A Delsarte–Yudin test of orthogonal simplices with 2, 2 and 3 vertices as a ground state of −r on S³

N = 7 classical particles lie on the unit sphere in ℝ⁴, and r is the chord between two. The energy E sums −r over all 21 pairs, and E₀ is its minimum. The candidate is the vertices of regular simplices of 2, 2 and 3 points, centred at 0 in mutually orthogonal subspaces.

Bounds are rounded outwards (lower ones down, upper ones up). Unlike other decimals, differences from a bound (also as percentages) use its printed value.

The simplices contain 2 pairs with inner product −1 and 3 pairs with inner product −1/2, and the other 16 pairs are orthogonal.

With t = x·y = 1 − r²/2, a pair has f(t) = −(2 − 2t)^(1/2). The zonal polynomials of S³ are P₁ = t, P₂ = (4t² − 1)/3, P₃ = 2t³ − t, P₄ = (16t⁴ − 12t² + 1)/5, … Decimals are calculated from unrounded values, and then rounded.
t | partners n (mean) | f | P₂ | P₃ | P₄
−1 | 4/7 | −2 | 1 | −1 | 1
−1/2 | 6/7 | −1.7320508 | 0 | 1/4 | −1/5
0 | 32/7 | −1.4142136 | −1/3 | 0 | 1/5
So E/N = ½ Σ n f = −4.546224. The candidate's structure factors S_k = 1 + Σ n P_k are S₁ = 0, S₂ = 1/21, S₃ = 9/14, S₄ = 81/35, so it's a 1-design. Any configuration's S_k are sums of squares, and for h = Σ c_k P_k,
2E/N = 7c₀ − h(1) + Σ n (f − h) + Σ_(k≥1) c_k S_k.
A bound needs h ≤ f and c₁, c₂, … ≥ 0.

Interpolating f at its own −1, −1/2, −1/2, 0, 0 gives Newton coefficients −2, 0.53589838, 0.082903769, 0.033744674, 0.018687605, and h = −1.3684395 + 0.74266672 P₁ + 0.14082624 P₂ + 0.035559941 P₃ + 0.0058398764 P₄. It proves E₀/N ≥ −4.56777, and misses the candidate by (c₂S₂ + c₃S₃ + c₄S₄)/2 ≈ 0.0215.

In an ideal 2-design, the 6 partners would have Σt = −1, Σt² = 3/4. Radau quadrature puts them at −1 and the root of 20t + 1, with weights 0.74, 5.26. The divided differences of f at −1, −1/20, −1/20 are
order 0: −2, −1.4491377, −1.4491377
order 1: 0.57985508, 0.69006556
order 2: 0.11601103
Newton's products expand as
t + 1 = 1 + P₁
(t + 1)(t + 1/20) = 3/10 + (21/20) P₁ + (3/4) P₂
So h = −1.3853416 + 0.70166666 P₁ + 0.087008274 P₂. The slack f − h = (t + 1)(t + 1/20)² f⁽³⁾(ξ)/6 is nonnegative, like every derivative of f. Hence E₀/N ≥ (7c₀ − h(1))/2 ≈ (7 × (−1.3853416) − (−0.5966667))/2, and
−4.55037 ≤ E₀/N ≤ −4.54622.

These bounds differ by 0.00415, which is 0.88% of the 0.472 saved over random positions. Of the slack, 42.7% comes from t = −1/2, 7.2% from t = 0 and 50.1% from S₂. The best of 100 numerical descents has the candidate's energy, to 0.01% of the gap, so its optimality is left open here.

Lower degrees give −4.583 (degree 1, contacts at −0.167).